The Ising ferromagnet in a field on a two-dimensional net with coordination 6, from its Lee–Yang zeros

The infinite net has sites A and B in each cell (r₁,r₂). The bonds are A–A(0,1), A–B(0,−1), A–B(0,1), A–B(−1,−1), A–B(−1,1), B–B(0,1) and their translates, where a bare letter means cell 0. Relative to all spins up, each bond of unlike spins has weight u = e^(−2βJ) = 3/4, and each down spin z = e^(−2βh) = 1/2. Bound p = lim (ln Z)/N per site.

Bounds, including that on the zeros' angle, are rounded outwards (lower ones down, upper ones up). Gaps come from the printed numbers.

By Lee and Yang all zeros lie at z = e^(iθ), so p is the mean of g(x) = ½ ln(1/4 + (1/2)x) over x = 2 − 2cos θ in [0, 4], and g's derivatives alternate in sign. The cluster expansion p = Σ bₖzᵏ gives cₖ = ⟨cos kθ⟩ = −k bₖ, and then ⟨x⟩ = 2 − 2c₁, ⟨x²⟩ = 6 − 8c₁ + 2c₂, and so on.

A cell has two sites of coordination 6, six bonds, no triangles and twelve four-rings. Expanding the density of down spins on Weitz's tree of self-avoiding walks gives:
b₁ = u⁶, so c₁ = −729/4096
b₂ = 3u¹⁰ − (7/2)u¹², so c₂ ≈ −0.1161
b₃ = 15u¹⁴ − 36u¹⁶ + (64/3)u¹⁸, so c₃ ≈ −0.08018
b₄ = 6u¹⁶ + 71u¹⁸ − (621/2)u²⁰ + 393u²² − (639/4)u²⁴, so c₄ ≈ −0.06598
b₅ = 5u¹⁸ + 66u²⁰ + 237u²² − 2328u²⁴ + 4983u²⁶ − 4302u²⁸ + (6696/5)u³⁰, so c₅ ≈ −0.05080
b₆ = 9u²⁰ + 75u²² + 395u²⁴ − 72u²⁶ − (29823/2)u²⁸ + 51633u³⁰ − 72777u³² + 47709u³⁴ − (36182/3)u³⁶, so c₆ ≈ −0.03887
The next cₖ are about −0.0262, −0.0150.

For k = 0, 1, …, the moments mₖ = ⟨xᵏ⟩ begin 1, 4825/2048, then about 7.19153, 24.1060, 84.5803, 304.874. The means of (4 − x)xᵏ begin 3367/2048, then about 2.23229, 4.66018, 11.8435, 33.4472. These means, and the rules and series below, use the unrounded cₖ.

A Gauss, Radau or Lobatto rule replaces the spectrum by a few weighted nodes with the same moments up to order K, fixing none, one or both ends of x's range as nodes. The others are the roots of a polynomial that is orthogonal under the weight which vanishes at those ends. The rule integrates a Hermite interpolant of g, whose remainder has one sign, so rules with a node at 0 give lower bounds and the others upper bounds.
K = 1: Lobatto gives 0.4110 g(0) + 0.5890 g(4) ≈ −0.2849 + 0.2388, so p ≥ −0.047.
   Gauss gives g(2.356), so p ≤ 0.179.
K = 2: Radau gives 0.2282 g(0) + 0.77181 g(3.0525) ≈ −0.1582 + 0.2217, so p ≥ 0.063.
   Radau gives 0.6222 g(1.358) + 0.3778 g(4) ≈ −0.0229 + 0.1532, so p ≤ 0.131.
K = 3: Lobatto gives 0.1437 g(0) + 0.5591 g(2.088) + 0.29717 g(4) ≈ −0.100 + 0.072 + 0.120, so p ≥ 0.092.
   Gauss, from the roots of x² − 4.3650x + 3.0923, gives 0.4329 g(0.8898) + 0.5671 g(3.475) ≈ −0.079 + 0.195, so p ≤ 0.116.
K = 4: Radau, from the roots of x² − 5.10575x + 5.35332, gives 0.096377 g(0) + 0.42904 g(1.4741) + 0.47458 g(3.6317) ≈ −0.06680 − 0.00280 + 0.17216, so p ≥ 0.1025.
   Radau, from the roots of x² − 3.3857x + 1.7626, gives 0.3229 g(0.6425) + 0.44542 g(2.7432) + 0.23165 g(4) ≈ −0.0904 + 0.1077 + 0.0939, so p ≤ 0.1112.

Gaps are relative to the last row's midpoint, p ≈ 0.108.
K | p ≥ | p ≤ | gap/p
5 | 0.1060 | 0.1095 | 3.2%
6 | 0.1074 | 0.1088 | 1.3%
7 | 0.10795 | 0.10852 | 0.53%
8 | 0.10817 | 0.10841 | 0.22%
These rules and 8 exact moments took 2 s. Up to K = 1 the lower rules don't beat the trivial p ≥ 0. The cluster expansion begins with about 0.08899 + 0.01452 + 0.003341 + 0.001031 ≈ 0.1079. Over a range of z, K = 8 gives:
z | p ≥ | p ≤
1/10 | 0.018407 | 0.018408
1/4 | 0.048617 | 0.048619
1/2 | 0.10817 | 0.10841
3/4 | 0.1818 | 0.1879
9/10 | 0.225 | 0.251

The magnetization is M = ⟨(3/4)/(1/4 + (1/2)x)⟩. That function's derivatives have the opposite signs, so the K = 8 rules swap sides and give 0.7296 ≤ M ≤ 0.7336. The lowest node of the upper rule for p, x = 0.2972, proves that zeros come within 0.553 radians of z = 1.